Three proposed lower bounds for three attracting masses, 2, 7 and 7

In the 3D continuum (ħ = 1), three particles with masses 2, 7 and 7 have
H = p₁²/4 + p₂²/14 + p₃²/14 − 1/r₁₂ − 1/r₁₃ − 3/r₂₃.
E is the bottom of the spectrum at zero total momentum, with no exchange symmetry imposed.
Test these claims.
(a) The local energy of exp(−14r₁₂/9 − 14r₁₃/9 − 21r₂₃/2) is −623/36 − (98/81)·cos θ₁ − (7/3)·cos θ₂ − (7/3)·cos θ₃, with θᵢ the angle at i. A triangle's cosines sum to at most 3/2, at 60°, so E ≥ −623/36 − (98/81 + 7/3 + 7/3)/2.
(b) With reduced masses 14/9, 14/9 and 7/2, no pair can lie below its own ground state, so E ≥ −7/9 − 7/9 − 63/4.
(c) Give the pairs 9/16, 9/16 and 7/8 of their own relative kinetic energy, which divides their ground states by those numbers: E ≥ −(7/9)/(9/16) − (7/9)/(9/16) − (63/4)/(7/8).

Final and intermediate bounds are rounded outwards (lower ones down, upper ones up) unless marked otherwise, with their coefficients rounded in the safe direction. Gaps come from the printed bounds.

1. A trial state. Any state's mean energy bounds E from above. Put r₁₂ = x + y, r₁₃ = x + z, r₂₃ = y + z, with volume r₁₂r₁₃r₂₃ dx dy dz. For the weight exp(−αx − βy − γz), let Π = αβγ. In units of 1/Π³, the overlap (the integral of 1) is 2(α + β + γ)(αβ + αγ + βγ) − 4Π, and the integral of 1/r₁₂ is 2α²β² + (α + β + γ)Π. By parts, ψ = e^(−F) has ⟨p²⟩ = ⟨∇²F⟩/2. Take ψ = exp(−r₁₂/2 − r₁₃/2 − 3r₂₃).
ψ² has (α, β, γ) = (2, 7, 7), Π = 98 and overlap 2·16·77 − 4·98 = 2072. 1/r₁₂ gives 2·14² + 1568 = 1960, 1/r₁₃ gives 2·14² + 1568 = 1960 and 1/r₂₃ gives 2·49² + 1568 = 6370.
Then p₁² gives (1/2)·1960 + (1/2)·1960 = 1960, p₂² gives (1/2)·1960 + 3·6370 = 20090 and p₃² gives (1/2)·1960 + 3·6370 = 20090. The kinetic energy is (1/4)·1960 + (1/14)·20090 + (1/14)·20090 = 3360 and the net attraction is 1960 + 1960 + 3·6370 = 23030.
Multiplying the exponents by λ gives ⟨H⟩ ≤ 1.6217λ² − 11.114λ. At λ ≈ 3.427, E ≤ −11.114²/(4·1.6217) ≤ −19.04.

2. A bound that holds. Each of these momenta is conjugate to its pair's separation, and is squared using p₁ + p₂ + p₃ = 0:
k₁₂ = 0.95p₁ − p₂/20, k₁₂² = 0.95p₁² + p₂²/20 − 0.0475p₃²
k₁₃ = 0.95p₁ − p₃/20, k₁₃² = 0.95p₁² − 0.0475p₂² + p₃²/20
k₂₃ = p₂/2 − p₃/2, k₂₃² = −p₁²/4 + p₂²/2 + p₃²/2
The kinetic energy is at least 0.15k₁₂² + 0.15k₁₃² + 0.142k₂₃², term by term:
p₁²: 0.95·0.15 + 0.95·0.15 − (1/4)·0.142 ≤ 1/4
p₂²: 0.05·0.15 − 0.0475·0.15 + (1/2)·0.142 ≤ 1/14
p₃²: −0.0475·0.15 + 0.05·0.15 + (1/2)·0.142 ≤ 1/14
As ak² − g/r ≥ −g²/(4a), E ≥ −(2/0.15 + 9/0.142)/4 = −4085/213 ≥ −19.18.

3. The claims.
(a) comes to −20.24 (rounded up). That's true, as E ≥ −19.18, but the argument fails. With unequal weights the equilateral triangle isn't the worst: the cosine terms reach ((7/3)·(7/3)/(98/81) + (7/3)·(98/81)/(7/3) + (7/3)·(98/81)/(7/3))/2 ≈ 3.460, not 2.938.
(b) comes to −17.31 (rounded down), and is false: the trial state lies at least 1.73 below it. At zero total momentum the pairs' kinetic energies add up to the total only with the weights (mᵢ + mⱼ)/16, which are 9/16, 9/16 and 7/8.
(c) comes to −20.77 (rounded down), and is sound. At zero total momentum the pairs' kinetic energies add up to the total with the weights (mᵢ + mⱼ)/16, which are 9/16, 9/16 and 7/8.

Result: −19.18 ≤ E ≤ −19.04. Relative to the trial state's total binding, 19.04, the gaps are 0.74% (shared kinetic energy) and 9.1% (claim (c)).